A quantum dot of eleven unit cubes in two layers

Layer 1:
· A ·
B C ·
D E ·

Layer 2:
· F G
H I J
· K ·

Layers are stacked along z, with x to the right and y up the page. Bound the lowest eigenvalue λ of the continuum −∇² in the union of A to K, with ψ = 0 on its surface. Is the seven-point finite-difference eigenvalue a bound here?

Bounds are rounded outwards (lower ones down, upper ones up). Gaps come from the printed bounds.

Enlarging the dot lowers λ, so the enclosing 3×3×2 box gives λ ≥ π²(1/9 + 1/9 + 1/4) ≥ 4.660. The ball of the same volume 11, with a radius just under 1.3797, lies lower too (Faber–Krahn), so λ ≥ π²/1.3797² ≥ 5.184. Along a wall-to-wall chord of length ℓ, the kinetic energy is at least π²/ℓ² per unit probability. Summed over the axis-parallel chords through a point, 1/ℓ² is 1/9 + 1/9 + 1/4 = 17/36 in I; 1/9 + 1/4 + 1/4 = 11/18 in C, E and F; 1/4 + 1/4 + 1/4 = 3/4 in B; 1/9 + 1/4 + 1 = 49/36 in A, H, J and K; 1/4 + 1/4 + 1 = 3/2 in D and G. So λ ≥ 17π²/36 ≥ 4.660.

A plane section, which costs at least its own lowest level (certified separately), can replace two of the chords. Each cube then pays for its section and for the chord normal to it.

normal | sections and their lower bounds | a cheapest cube | λ ≥
x | ACEFIK 3.56; BDH 9.58; GJ 12.33 | I: 3.56 + π²/9 | 4.65
y | BCHIJ 4.69; AFG, DEK 9.58 | C: 4.69 + π²/9 | 5.78
z | FGHIJK 4.31; ABCDE 4.69 | F: 4.31 + π²/4 | 6.77

The inscribed 1×3×2 box ACEFIK gives λ ≤ 49π²/36 ≤ 13.44. A better trial state mixes the normalized ground states of four boxes, each extended by zero: u₁ on ACEFIK (1×3×2, level 13.44), u₂ on BCDE (2×2×1, level 14.81), u₃ on BCHI (2×1×2, level 14.81) and u₄ on FGIJ (2×2×1, level 14.81). Where they overlap, (∫uᵢuⱼ, ∫∇uᵢ·∇uⱼ) is (0.291, 1.77) for u₁u₂ and u₁u₄; (0.429, 2.60) for u₁u₃; (0.360, 2.67) for u₂u₃; (0.114, 0.283) for u₃u₄. These are rounded to the safe side, and ψ = 10u₁ + 5u₂ + 7u₃ + 5u₄ has ∫ψ² ≥ 350.44 and ∫|∇ψ|² ≤ 3734.9, so λ ≤ 10.66.

Hersch's method gives each shared face its own number p, and adds p∫ψ² over that face to the energy on one side and −p∫ψ² on the other, which changes nothing in total. Each cube then separates into intervals with these Robin coefficients at their ends (∞ at walls), and λ is at least the lowest cube's level. The table gives each interval's two coefficients and its ground state, with rounded constants and coordinates measured within the cube, and adds up the exact levels, each rounded down.

cube | x ends: ground state | y | z | level ≥
A | (∞, ∞): sin(πx) | (−1.6, ∞): sinh(1.43(1−y)) | (∞, −0.9): sin(0.542z) | 9.86 − 2.04 + 0.29 = 8.11
B | (∞, −1.2): sinh(0.790x) | (1.5, ∞): sin(2.17(1−y)) | (∞, 0.9): sin(1.99z) | −0.63 + 4.72 + 3.97 = 8.06
C | (1.2, ∞): sin(2.09(1−x)) | (0.9, 1.6): cos(1.41y − 0.57) | (∞, −0.3): sin(1.35z) | 4.37 + 1.99 + 1.82 = 8.18
D | (∞, −1): x | (∞, −1.5): sinh(1.29y) | (∞, ∞): sin(πz) | −1.66 + 9.86 = 8.20
E | (1, ∞): sin(2.03(1−x)) | (∞, −0.9): sin(0.542y) | (∞, 0.7): sin(1.92z) | 4.11 + 0.29 + 3.68 = 8.08
F | (∞, 1.8): sin(2.25x) | (−1.2, ∞): sinh(0.790(1−y)) | (0.9, ∞): sin(1.99(1−z)) | 5.04 − 0.63 + 3.97 = 8.38
G | (−1.8, ∞): sinh(1.68(1−x)) | (−0.6, ∞): sin(1.05(1−y)) | (∞, ∞): sin(πz) | −2.82 + 1.10 + 9.86 = 8.14
H | (∞, −1.6): sinh(1.43x) | (∞, ∞): sin(πy) | (−0.9, ∞): sin(0.542(1−z)) | −2.04 + 9.86 + 0.29 = 8.11
I | (1.6, 2.3): cos(1.69x − 0.76) | (1.7, 1.2): cos(1.51y − 0.84) | (0.3, ∞): sin(1.74(1−z)) | 2.86 + 2.29 + 3.03 = 8.18
J | (−2.3, ∞): sinh(2.25(1−x)) | (∞, 0.6): sin(1.88y) | (∞, ∞): sin(πz) | −5.06 + 3.53 + 9.86 = 8.33
K | (∞, ∞): sin(πx) | (∞, −1.7): sinh(1.55y) | (−0.7, ∞): sin(0.921(1−z)) | 9.86 − 2.42 + 0.84 = 8.28

Hence λ ≥ 8.06, set by B, which beats the planes' 6.77. Subdividing tightens this. Each row below uses the optimal p on its grid for the lower bound, and Rayleigh–Ritz with piecewise triquadratic functions for the upper one. Graded parts grow as 1:3:5 from both ends.

parts per side | numbers p | functions | lower | upper | gap/upper | time
1 | 15 | 31 | 8.19 | 9.52 | 14% | 10 ms
2 equal | 192 | 447 | 8.47 | 9.31 | 9.0% | 40 ms
4 equal | 1824 | 4543 | 8.80 | 9.23 | 4.7% | 0.5 s
4 graded | 1824 | 4543 | 8.91 | 9.20 | 3.2% | 0.5 s
6 graded | 6480 | 16511 | 9.03 | 9.18 | 1.6% | 3.0 s

On a box, the seven-point Laplacian always underestimates λ. On this region it gives, in floating point:

spacing | inner points | eigenvalue | verdict
1/2 | 31 | 9.57 | too high
1/3 | 158 | 9.59 | too high
1/4 | 447 | 9.51 | too high
1/6 | 1775 | 9.40 | too high
1/8 | 4543 | 9.34 | too high

So it is not a lower bound here.